Two-electron density-matrix bounds for HPN⁺ with P–N at 2.5 Å, (6e, 6o)

The model geometry is linear, with these bond lengths in Å: P–N 1.49; P–H 1.44. From there P–N is set to 2.5 Å, the pieces moving rigidly. H is the Coulomb Hamiltonian of 6 electrons in the 6 natural orbitals of a ¹A₁ CASSCF/cc-pVDZ solution, with 8 inner orbitals (6 a₁, 1 b₁, 1 b₂) kept full. This finite model is defined by its integrals in double precision, and its lower bounds say nothing about the continuum.

Orbitals (C2v labels; main atomic weights):
1 (a₁): σ(P–N); N 2p 35%, P 3p 33%, P 3s 21%
2 (b₁), 3 (b₂): π(P–N); N 2p 52%, P 3p 48%
4 (b₁), 5 (b₂): π*(P–N); P 3p 52%, N 2p 48%
6 (a₁): σ*(P–N); N 2p 62%, P 3s 16%

The determinant Φ with occupations |222000⟩ lies at −394.8719 hartree. E is H's lowest singlet eigenvalue, in millihartree (mEh) from there, and −E will be called the correlation energy. How closely does each positivity condition bound E, and what does it forbid?

Energy bounds are rounded outwards (lower ones down, upper ones up). The gaps and percentages that follow come from the printed numbers, and are rounded down where marked ≥.

⟨H⟩ is linear in the one- and two-electron density matrices (the moments), so its minimum under conditions that every state obeys is a lower bound, here certified in interval arithmetic. The minimizing moments are called the optimum. With annihilators a, occupations n = a†a and their total N, ⟨B†B⟩ ≥ 0 for any linear combination B of monomials aa (D), a†a† (Q) or a†a (G). For aaa (T1) or a†aa (T2), the three-electron terms cancel in ⟨B†B + BB†⟩ ≥ 0. The moments are spin-invariant, and obey the sum rules ⟨X(N − 6)⟩ = ⟨XS_z⟩ = 0 for X = 1 or a†a. So the 6 electrons form 6 singlet and 9 triplet pairs, as do the 6 holes. The 120 distinct moments fill blocks of these sizes.
operators | A₁ | A₂ | B₁ | B₂
D, Q, spin 0 | 9 | 4 | 4 | 4
D, Q, spin 1 | 3 | 4 | 4 | 4
G, spin 0 | 12 | 8 | 8 | 8
G, spin 1 | 12 | 8 | 8 | 8
T1, spin 1/2 | 18 | 16 | 18 | 18
T1, spin 3/2 | 4 | 8 | 4 | 4
T2, spin 1/2 | 56 | 48 | 56 | 56
T2, spin 3/2 | 22 | 24 | 22 | 22

H couples Φ by V = 312 mEh to a function with occupations |211110⟩ that lies Δ = 482 above it, so those two alone reach about Δ/2 − √(V² + Δ²/4) = −153. Full CI (55 ¹A₁ functions) gives a state Ψ with the leading weights |222000⟩ 0.247, |211110⟩ 0.146, |202200⟩ 0.119, |220020⟩ 0.119, |200220⟩ 0.063, |112101⟩ 0.060 and occupations 1.589, 1.214, 1.214, 0.784, 0.784, 0.415. With such a weight, Φ may lie well above the Hartree–Fock determinant, which would make relative gaps look smaller. Ψ proves E ≤ −439.12 and is numerically exact, so a lower bound's gap to that is its own slack. Among cheaper upper bounds, CISD (19 functions) gives −313, CISDT (36 functions) gives −326 and CISDTQ (51 functions) gives −424.9.

In the ladder, Pauli caps each spin orbital at one electron. An eigenvalue is the least value of a condition's mean square over B with coefficients of norm 1, and the last column has those below −10⁻⁵ of the next two conditions, at each optimum.
conditions | E ≥ | gap | gap over −E | seconds | eigenvalues
D | −2281 | 1841.88 | 419% | 0.01 | Q −2.0, G −4.2
D+Pauli | −2177 | 1737.88 | 396% | 0.01 | Q −1.0, G −2.8
DQ | −2049 | 1609.88 | 367% | 0.02 | G −2.0, T1 −0.50
DG | −460.2 | 21.08 | 4.8% | 0.02 | Q −0.074, T1 −0.080
DQG | −455.42 | 16.30 | 3.7% | 0.03 | T1 −0.081, T2 −0.10
DQG+T1 | −444.40 | 5.28 | 1.2% | 0.05 | T2 −0.021
DQG+T2 | −441.48 | 2.36 | 0.54% | 0.1 | T1 −0.0012
DQG+T1+T2 | −441.35 | 2.23 | 0.51% | 0.2 | –

The D+Pauli optimum violates Q, for example on orbital 1 [σ(P–N)]. For B = a†₁↑a†₁↓, B†B = (1−n₁↑)(1−n₁↓) = 1 − n₁↑ − n₁↓ + n₁↑n₁↓ has the mean 0.107 in Ψ, but −0.338 in that optimum. In all, Q closes 7.4% of the D+Pauli gap. Imposing this inequality alone gives E ≥ −2172, or 3.9% of the gain from Q.

The DQ optimum violates G, for example on orbitals 1 [σ(P–N)] and 6 [σ*(P–N)]. Take B₁ = a†₁↑a₆↑ and B₂ = a†₁↓a₆↓.
rounded mean of | Ψ | DQ
B₁†B₁ = (1−n₁↑)n₆↑ = n₆↑ − n₁↑n₆↑ | 0.142 | −0.118
B₂†B₂ = (1−n₁↓)n₆↓ = n₆↓ − n₁↓n₆↓ | 0.142 | −0.118
B₁†B₂ = a†₆↑a₁↑a†₁↓a₆↓ = −a†₁↓a†₆↑a₆↓a₁↑ | −0.028 | −0.309
The last column's −0.118 for B₁ is already impossible, and the cross term makes it worse. For B = B₁ + B₂, ⟨B†B⟩ = −0.118 − 0.118 − 2×0.309 = −0.854, against 0.228 in Ψ. In all, G closes 99% of the DQ gap. Imposing this 2×2 block alone gains next to nothing. All of G on these 2 orbitals gains next to nothing.

The DG optimum violates Q, for example on orbitals 1 [σ(P–N)] and 6 [σ*(P–N)]. Take B₁ = a†₆↑a†₆↓ and B₂ = a†₁↑a†₁↓.
rounded mean of | Ψ | DG
B₁†B₁ = (1−n₆↑)(1−n₆↓) = 1 − n₆↑ − n₆↓ + n₆↑n₆↓ | 0.694 | 0.740
B₂†B₂ = (1−n₁↑)(1−n₁↓) = 1 − n₁↑ − n₁↓ + n₁↑n₁↓ | 0.107 | 0.065
B₁†B₂ = a₆↓a₆↑a†₁↑a†₁↓ = a†₁↑a†₁↓a₆↓a₆↑ | −0.267 | −0.276
In the last column the cross term's size exceeds the Cauchy–Schwarz limit √(0.740×0.065) = 0.219. For B = B₁ + 2B₂, ⟨B†B⟩ = 0.740 + 4×0.065 − 4×0.276 = −0.104, against 0.054 in Ψ. In all, Q closes 23% of the DG gap. Imposing this 2×2 block alone gives E ≥ −459.6, or 13% of the gain from Q. All of Q on these 2 orbitals gives E ≥ −459.5, or 15% of that gain.

The DQG optimum violates T1, for example on orbitals 1 [σ(P–N)], 2, 3 [π(P–N)], 4, 5 [π*(P–N)] and 6 [σ*(P–N)]. Take B₁ = a₆↓a₅↑a₄↑, B₂ = a₅↓a₂↑a₁↑ and B₃ = a₆↓a₃↑a₂↑, with {B₁†, B₂} = 0 (braces are anticommutators).
rounded mean of | Ψ | DQG
{B₁†, B₁} = n₄↑n₅↑n₆↓ + (1−n₄↑)(1−n₅↑)(1−n₆↓) = 1 − n₄↑ − n₅↑ − n₆↓ + n₄↑n₅↑ + n₄↑n₆↓ + n₅↑n₆↓ | 0.367 | 0.383
{B₂†, B₂} = n₁↑n₂↑n₅↓ + (1−n₁↑)(1−n₂↑)(1−n₅↓) | 0.247 | 0.277
{B₃†, B₃} = n₂↑n₃↑n₆↓ + (1−n₂↑)(1−n₃↑)(1−n₆↓) | 0.172 | 0.033
{B₁†, B₃} = [n₆↓ + (1−n₆↓)]a†₄↑a†₅↑a₃↑a₂↑ = a†₄↑a†₅↑a₃↑a₂↑ | −0.101 | −0.133
{B₂†, B₃} = −[n₂↑ + (1−n₂↑)]a†₁↑a†₅↓a₆↓a₃↑ = −a†₁↑a†₅↓a₆↓a₃↑ | 0.154 | 0.109
For B = B₁ − B₂ + 2B₃, the last column gives ⟨B†B + BB†⟩ = 0.383 + 0.277 + 4×0.033 − 4×0.133 − 4×0.109 = −0.176, against 0.282 in Ψ. In all, T1 closes 68% of the DQG gap. Imposing this 3×3 block alone gives E ≥ −455.23, or 1.7% of the gain from T1.

The DQG optimum violates T2, for example on orbitals 2, 3 [π(P–N)], 4, 5 [π*(P–N)] and 6 [σ*(P–N)]. Take B₁ = a†₆↓a₃↑a₂↑ and B₂ = a†₆↓a₅↑a₄↑.
rounded mean of | Ψ | DQG
{B₁†, B₁} = n₂↑n₃↑(1−n₆↓) + (1−n₂↑)(1−n₃↑)n₆↓ = n₆↓ + n₂↑n₃↑ − n₂↑n₆↓ − n₃↑n₆↓ | 0.305 | 0.382
{B₂†, B₂} = n₄↑n₅↑(1−n₆↓) + (1−n₄↑)(1−n₅↑)n₆↓ | 0.110 | 0.005
{B₁†, B₂} = [(1−n₆↓) + n₆↓]a†₂↑a†₃↑a₅↑a₄↑ = a†₂↑a†₃↑a₅↑a₄↑ | −0.101 | −0.133
In the last column the cross term's size exceeds the Cauchy–Schwarz limit √(0.382×0.005) = 0.044. For B = B₁ + 2B₂, ⟨B†B + BB†⟩ = 0.382 + 4×0.005 − 4×0.133 = −0.130, against 0.341 in Ψ. In all, T2 closes 86% of the DQG gap. Imposing this 2×2 block alone gives E ≥ −455.33, or 0.6% of the gain from T2. All of T2 on these 5 orbitals gives E ≥ −449.34, or 44% of that gain.

The DQG+T1 optimum violates T2, for example on orbitals 2, 3 [π(P–N)], 4, 5 [π*(P–N)] and 6 [σ*(P–N)]. Take B₁ = a†₃↓a₅↑a₂↑, B₂ = a†₅↓a₅↑a₄↑ and B₃ = a†₆↓a₆↑a₄↑, with {B₁†, B₃} = 0.
rounded mean of | Ψ | DQG+T1
{B₁†, B₁} = n₂↑(1−n₃↓)n₅↑ + (1−n₂↑)n₃↓(1−n₅↑) = n₃↓ − n₂↑n₃↓ + n₂↑n₅↑ − n₃↓n₅↑ | 0.3578 | 0.3374
{B₂†, B₂} = n₄↑n₅↑(1−n₅↓) + (1−n₄↑)(1−n₅↑)n₅↓ | 0.0739 | 0.0564
{B₃†, B₃} = n₄↑n₆↑(1−n₆↓) + (1−n₄↑)(1−n₆↑)n₆↓ | 0.0572 | 0.0446
{B₁†, B₂} = [n₅↑ + (1−n₅↑)]a†₂↑a†₅↓a₄↑a₃↓ = a†₂↑a†₅↓a₄↑a₃↓ | −0.0954 | −0.0526
{B₂†, B₃} = [n₄↑ + (1−n₄↑)]a†₅↑a†₆↓a₆↑a₅↓ = a†₅↑a†₆↓a₆↑a₅↓ | −0.0417 | −0.0510
For B = B₁ + 4B₂ + 4B₃, the last column gives ⟨B†B + BB†⟩ = 0.3374 + 16×0.0564 + 16×0.0446 − 8×0.0526 − 32×0.0510 = −0.0994, against 0.3578 in Ψ. In all, T2 closes 58% of the DQG+T1 gap. Imposing this 3×3 block alone gives E ≥ −444.24, or 5.2% of the gain from T2. All of T2 on these 5 orbitals gives E ≥ −443.99, or 13% of that gain.

The optima's moments, here and above, are uncertified. In this selection, n with no arrow counts both spins, and S is an orbital's spin.
rounded mean of | Ψ | DQG+T1+T2 | DQG+T1 | DQG | DQ
n₁ | 1.589 | 1.594 | 1.607 | 1.648 | 1.000
n₂, n₃ | 1.214 | 1.247 | 1.285 | 1.271 | 1.000
n₄, n₅ | 0.784 | 0.748 | 0.713 | 0.718 | 1.000
n₆ | 0.415 | 0.415 | 0.398 | 0.374 | 1.000
a†₄↑a†₄↓a₂↓a₂↑ | −0.346 | −0.345 | −0.352 | −0.314 | 0.000
a†₆↑a†₆↓a₁↓a₁↑ | −0.267 | −0.263 | −0.259 | −0.274 | 0.000
a†₆↑a†₆↓a₂↓a₂↑ | −0.022 | −0.024 | −0.019 | −0.093 | 0.000
S₂·S₃ | −0.092 | −0.095 | −0.094 | −0.108 | 0.000
S₂·S₅ | −0.079 | −0.072 | −0.038 | −0.147 | −0.750

So −441.35 ≤ E ≤ −439.12. CISD provably holds at least 313/455.42 ≥ 68.7% of the correlation energy by DQG, and 313/441.35 ≥ 70.9% by DQG+T1+T2.